Single positivity conditions for spinless fermions on a graph of five sites and five bonds

The c are fermion operators, and n = c†c. There are N particles. Enclose the lowest eigenvalue E₀ of
  (a) H = 2n₁n₂ + 2n₂n₃ + 2n₂n₄ + 2n₂n₅ + 2n₄n₅ + (c†₁c₂ + c†₂c₃ + c†₂c₄ + c†₂c₅ + c†₄c₅ + h.c.); N = 3
  (b) H = 6n₁n₂ + 6n₂n₃ + 3n₂n₄ + 3n₂n₅ + 6n₄n₅ − (c†₁c₂ + c†₂c₃ + c†₂c₄ + c†₂c₅ − c†₄c₅ + h.c.); N = 3

Bounds are rounded outwards (lower ones down, upper ones up). Percentages come from the rounded numbers as printed.

(a) H is unchanged by complex conjugation and the site permutations (1 3) and (4 5). Average the ground state over the group that these generate, and write ≃ between operators that then have equal means. Then H ≃ 4c†₁c₂ + 4c†₂c₄ + 2c†₄c₅ + 4n₁n₂ + 4n₂n₄ + 2n₄n₅. The aim is to write this as a constant plus positive multiples of operators P with ⟨P⟩ ≥ 0. Below, |A|² is A†A. The standard conditions D, Q and G are A†A for A made of cc, c†c† and c†c, while T1 and T2 are A†A + AA† for ccc and c†cc.

With inequalities on single sites and bonds, the operators are
  P₁ = Σn − 3 ≃ −3 + 2n₁ + n₂ + 2n₄ (mean 0)
  P₂ = n₁n₂ (D)
  P₃ = (1 − n₁)(1 − n₂) = 1 − n₁ − n₂ + n₁n₂ (Q)
  P₄ = |n₁(1 − n₂) + c†₁c₂|² = n₁ + n₂ − 2n₁n₂ + (c†₁c₂ + h.c.) ≃ n₁ + n₂ + 2c†₁c₂ − 2n₁n₂
  P₅ = n₂n₄ (D)
  P₆ = |n₂(1 − n₄) + c†₂c₄|² = n₂ + n₄ − 2n₂n₄ + (c†₂c₄ + h.c.) ≃ n₂ + n₄ + 2c†₂c₄ − 2n₂n₄
  P₇ = (1 − n₄)(1 − n₅) = 1 − n₄ − n₅ + n₄n₅ ≃ 1 − 2n₄ + n₄n₅ (Q)
  P₈ = |n₄(1 − n₅) + c†₄c₅|² = n₄ + n₅ − 2n₄n₅ + (c†₄c₅ + h.c.) ≃ 2n₄ + 2c†₄c₅ − 2n₄n₅
Then H ≃ 2P₁ + 2P₂ + 6P₃ + 2P₄ + 8P₅ + 2P₆ + 4P₇ + P₈ − 4, so E₀ ≥ −4.

Allowing triangles too, the new operators are
  P₉ = |n₁(1 − n₂) + 2c†₁c₂|² = n₁ + 4n₂ − 5n₁n₂ + (2c†₁c₂ + h.c.) ≃ n₁ + 4n₂ + 4c†₁c₂ − 5n₁n₂
  P₁₀ = |c₂ + c₄ + c₅|² = n₂ + n₄ + n₅ + (c†₂c₄ + c†₂c₅ + c†₄c₅ + h.c.) ≃ n₂ + 2n₄ + 4c†₂c₄ + 2c†₄c₅
  P₁₁ = n₂n₄n₅ + (1 − n₂)(1 − n₄)(1 − n₅) = 1 − n₂ − n₄ − n₅ + n₂n₄ + n₂n₅ + n₄n₅ ≃ 1 − n₂ − 2n₄ + 2n₂n₄ + n₄n₅ (T1)
Then 3H ≃ 3P₁ + 16P₂ + 10P₃ + 2P₄ + 2P₉ + 3P₁₀ + 6P₁₁ − 7, so E₀ ≥ −7/3 ≥ −2.3334.

For an upper bound, take the state (unnormalized; a ket lists its sites' occupations, and its own creation operators stand in the order of those sites):
  2|11010⟩ − 2|11001⟩ − 7|10110⟩ + 7|10101⟩ + |10011⟩ + 2|01110⟩ − 2|01101⟩ − |00111⟩ on sites 1, 2, 3, 4 and 5, with ⟨c†₁c₂⟩ = ⟨c†₂c₃⟩ = −7/29, ⟨c†₂c₄⟩ = ⟨c†₂c₅⟩ = −1/29, ⟨c†₄c₅⟩ = −57/116, ⟨n₁n₂⟩ = ⟨n₂n₃⟩ = ⟨n₂n₄⟩ = ⟨n₂n₅⟩ = 2/29, ⟨n₄n₅⟩ = 1/58
This gives 4·(−7/29) + 4·(−1/29) + 2·(−57/116) = −121/58 from the hopping and 8·(2/29) + 2·(1/58) = 17/29 from the interaction. So ⟨H⟩ = −3/2 = −1.5.

Hence −2.3334 ≤ E₀ ≤ −1.5, a gap of 40% of the energy that the trial state gains by hopping (2.086). Numerically (uncertified) E₀ ≈ −1.5079, so the lower bound has over 99% of the slack.

(b) Average as before. Then H ≃ −4c†₁c₂ − 4c†₂c₄ + 2c†₄c₅ + 12n₁n₂ + 6n₂n₄ + 6n₄n₅.

With inequalities on single sites and bonds, the operators are
  P₁ = Σn − 3 ≃ −3 + 2n₁ + n₂ + 2n₄ (mean 0)
  P₂ = n₁n₂ (D)
  P₃ = (1 − n₁)(1 − n₂) = 1 − n₁ − n₂ + n₁n₂ (Q)
  P₄ = |n₁(1 − n₂) − 2c†₁c₂|² = n₁ + 4n₂ − 5n₁n₂ − (2c†₁c₂ + h.c.) ≃ n₁ + 4n₂ − 4c†₁c₂ − 5n₁n₂
  P₅ = n₂n₄ (D)
  P₆ = |n₂(1 − n₄) − c†₂c₄|² = n₂ + n₄ − 2n₂n₄ − (c†₂c₄ + h.c.) ≃ n₂ + n₄ − 2c†₂c₄ − 2n₂n₄
  P₇ = |2n₂(1 − n₄) − c†₂c₄|² = 4n₂ + n₄ − 5n₂n₄ − (2c†₂c₄ + h.c.) ≃ 4n₂ + n₄ − 4c†₂c₄ − 5n₂n₄
  P₈ = (1 − n₄)(1 − n₅) = 1 − n₄ − n₅ + n₄n₅ ≃ 1 − 2n₄ + n₄n₅ (Q)
  P₉ = |n₄(1 − n₅) + c†₄c₅|² = n₄ + n₅ − 2n₄n₅ + (c†₄c₅ + h.c.) ≃ 2n₄ + 2c†₄c₅ − 2n₄n₅
Then 3H ≃ 19P₁ + 10P₂ + 41P₃ + 3P₄ + 32P₅ + 2P₆ + 2P₇ + 24P₈ + 3P₉ − 8, so E₀ ≥ −8/3 ≥ −2.6667.

Allowing triangles too, the new operators are
  P₁₀ = |n₁(1 − n₂) − 3c†₁c₂|² = n₁ + 9n₂ − 10n₁n₂ − (3c†₁c₂ + h.c.) ≃ n₁ + 9n₂ − 6c†₁c₂ − 10n₁n₂
  P₁₁ = |n₁(1 − n₂) − 5c†₁c₂|² = n₁ + 25n₂ − 26n₁n₂ − (5c†₁c₂ + h.c.) ≃ n₁ + 25n₂ − 10c†₁c₂ − 26n₁n₂
  P₁₂ = |c₂ − c₄ − c₅|² = n₂ + n₄ + n₅ − (c†₂c₄ + c†₂c₅ − c†₄c₅ + h.c.) ≃ n₂ + 2n₄ − 4c†₂c₄ + 2c†₄c₅
  P₁₃ = n₂n₄n₅ + (1 − n₂)(1 − n₄)(1 − n₅) = 1 − n₂ − n₄ − n₅ + n₂n₄ + n₂n₅ + n₄n₅ ≃ 1 − n₂ − 2n₄ + 2n₂n₄ + n₄n₅ (T1)
Then 32H ≃ 160P₁ + 306P₂ + 338P₃ + 96P₈ + 13P₁₀ + 5P₁₁ + 32P₁₂ + 96P₁₃ − 50, so E₀ ≥ −25/16 = −1.5625.

For an upper bound, fill the orthogonal orbitals (−1, 0, 1, 0, 0), (0, 0, 0, 1, −1) and (4, 1, 4, 0, 0). Then γᵢⱼ = ⟨c†ᵢcⱼ⟩ is the sum of vᵢvⱼ/|v|² over the orbitals v, so γ₁₁ = γ₃₃ = 65/66, γ₂₂ = 1/33, γ₄₄ = γ₅₅ = 1/2, γ₁₂ = γ₂₃ = 4/33, γ₂₄ = γ₂₅ = 0, γ₄₅ = −1/2. By Wick's theorem, ⟨nᵢnⱼ⟩ = γᵢᵢγⱼⱼ − γᵢⱼ², so ⟨n₁n₂⟩ = ⟨n₂n₃⟩ = ⟨n₂n₄⟩ = ⟨n₂n₅⟩ = 1/66, ⟨n₄n₅⟩ = 0. This gives −4·(4/33) + 2·(−1/2) = −49/33 from the hopping and 18·(1/66) = 3/11 from the interaction. So ⟨H⟩ = −40/33 ≤ −1.2121.

Hence −1.5625 ≤ E₀ ≤ −1.2121, a gap of 24% of the energy that the trial state gains by hopping (1.485). Numerically E₀ ≈ −1.2235, so the lower bound has 97% of the slack.